Exact dimer ground states of a spin-½ chain with two dimers per cell

Each cell n ∈ ℤ has spins aₙ, bₙ, cₙ and dₙ of length ½ (ħ = 1), in that order. With Tₙ = aₙ + bₙ and Uₙ = cₙ + dₙ,

H = D + λV, D = Σₙ [0.5 Tₙ² + Uₙ²], V = Σₙ [dₙ·Tₙ₊₁ + dₙ·Tₙ + bₙ₊₁·Tₙ + bₙ₊₁·Uₙ].

Singlets on these dimers have energy 0. Bracket the range −λ₋ ≤ λ ≤ λ₊ in which no state is lower.

Bounds are rounded outwards (lower ones down, upper ones up), but values after ≈ are rounded to the nearest. Percentages come from the printed bounds.

If C is a spin, or a sum of spins, outside a dimer of total spin T, and has length at most ℓ, then −r T²/2 ≤ C·T ≤ ℓ T²/2, with r = 1 for ℓ = ½ and ℓ + 1 otherwise, the triplet being the worst case. H ≥ 0 as long as each dimer's term in D pays for its terms in λV.

For λ > 0, the terms of V, grouped by dimer, obey (dₙ₋₁ + dₙ + bₙ₊₁)·Tₙ ≥ −(5/2) Tₙ²/2 and bₙ₊₁·Uₙ ≥ −Uₙ²/2, so λ₊ ≥ 2/5. H is also the sum of the translates of

0.39 T₁² + 0.11 T₂² + U₁² + λ[d₁·T₂ + d₁·T₁ + b₂·T₁ + b₂·U₁],

which on a₁…b₂ first turns negative at |λ| = 1.0000 for total spin 0, 0.7584 for 1 and 1.5094 for 2 (and no sooner for any other), so λ₊ ≥ 0.758.

Any state with ⟨λV⟩ < 0 wins once |λ| > ⟨D⟩/|⟨V⟩|. Trial states that gained little or nothing are left out. As a product state that repeats every cell, couple a₁ with b₂ to a singlet, so that ⟨a₁·b₂⟩ = −3/4; likewise c₁ with d₁. Per cell this has ⟨D⟩ = 3/4 and ⟨V⟩ = −3/4, so λ₊ ≤ 1. The best state of a finite run, with singlets elsewhere, gives λ₊ ≤ 0.9423 on c₁…b₃ (total spin 1), 0.9179 on c₁…d₃ (1) and 0.8725 on c₁…b₄ (1). Matrix-product states of bond dimension χ give λ₊ ≤ 0.77575/0.92519 ≤ 0.8385 (χ = 8) and 0.70597/0.85193 ≤ 0.8287 (χ = 16). Sharing each term among its copies in a cluster, equally or optimally, gives these lower bounds on λ₊:

best cluster tried of each length | equal shares | optimized | short of 0.8287 by | time
a₁…b₂ | 0.655 | 0.758 | 8.5% | 0.03 s
a₁…c₂ | 0.655 | 0.758 | 8.5% | 0.03 s
a₁…d₂ | 0.647 | 0.758 | 8.5% | 0.06 s
a₁…a₃ | 0.647 | 0.758 | 8.5% | 0.08 s
a₁…b₃ | 0.710 | 0.798 | 3.7% | 0.2 s
a₁…c₃ | 0.710 | 0.798 | 3.7% | 0.6 s
a₁…d₃ | 0.654 | 0.798 | 3.7% | 3 s

So 0.798 ≤ λ₊ ≤ 0.8287. The lower bound comes from the row a₁…b₃, and the upper from the state with χ = 16, by separate certificates that are not printed.

For λ < 0, the terms of −V, grouped by dimer, obey −(dₙ₋₁ + dₙ + bₙ₊₁)·Tₙ ≥ −(3/2) Tₙ²/2 and −bₙ₊₁·Uₙ ≥ −(1/2) Uₙ²/2, so λ₋ ≥ 2/3. H is also the sum of the translates of

0.375 T₁² + 0.125 T₂² + U₁² + λ[d₁·T₂ + d₁·T₁ + b₂·T₁ + b₂·U₁],

which on a₁…b₂ first turns negative at |λ| = 1.1935 for total spin 1, 1.0081 for 2 and 1.5000 for 3 (and no sooner for any other), so λ₋ ≥ 1.008.

As a product state that repeats every cell, couple d₁ + a₂ (spin 1) with c₁ to total spin ½, pointing up, so that, for example, ⟨c₁·d₁⟩ = −1/2, ⟨dᶻ₁⟩ = 1/3 and ⟨cᶻ₁⟩ = −1/6; point b₁ up. Per cell this has ⟨D⟩ = 17/12 and ⟨V⟩ = 43/36, so λ₋ ≤ 51/43 ≈ 1.1860. Finite runs give λ₋ ≤ 1.1851 on c₁…b₄ (total spin 2). Matrix-product states give λ₋ ≤ 1.3887/1.3414 ≤ 1.0353 (χ = 4) and 1.2876/1.2613 ≤ 1.0209 (χ = 8). Clusters give these lower bounds on λ₋:

best cluster tried of each length | equal shares | optimized | short of 1.0209 by | time
a₁…b₂ | 0.947 | 1.008 | 1.3% | 0.03 s
a₁…c₂ | 0.947 | 1.008 | 1.3% | 0.03 s
c₁…b₃ | 0.787 | 1.009 | 1.2% | 0.06 s
b₁…b₃ | 0.787 | 1.009 | 1.2% | 0.09 s
a₁…b₃ | 0.930 | 1.0152 | 0.56% | 0.2 s
a₁…c₃ | 0.930 | 1.0152 | 0.56% | 0.6 s
a₁…d₃ | 0.960 | 1.0154 | 0.54% | 3 s

So 1.0154 ≤ λ₋ ≤ 1.0209. The lower bound comes from the row a₁…d₃, and the upper from the state with χ = 8, by separate certificates that are not printed.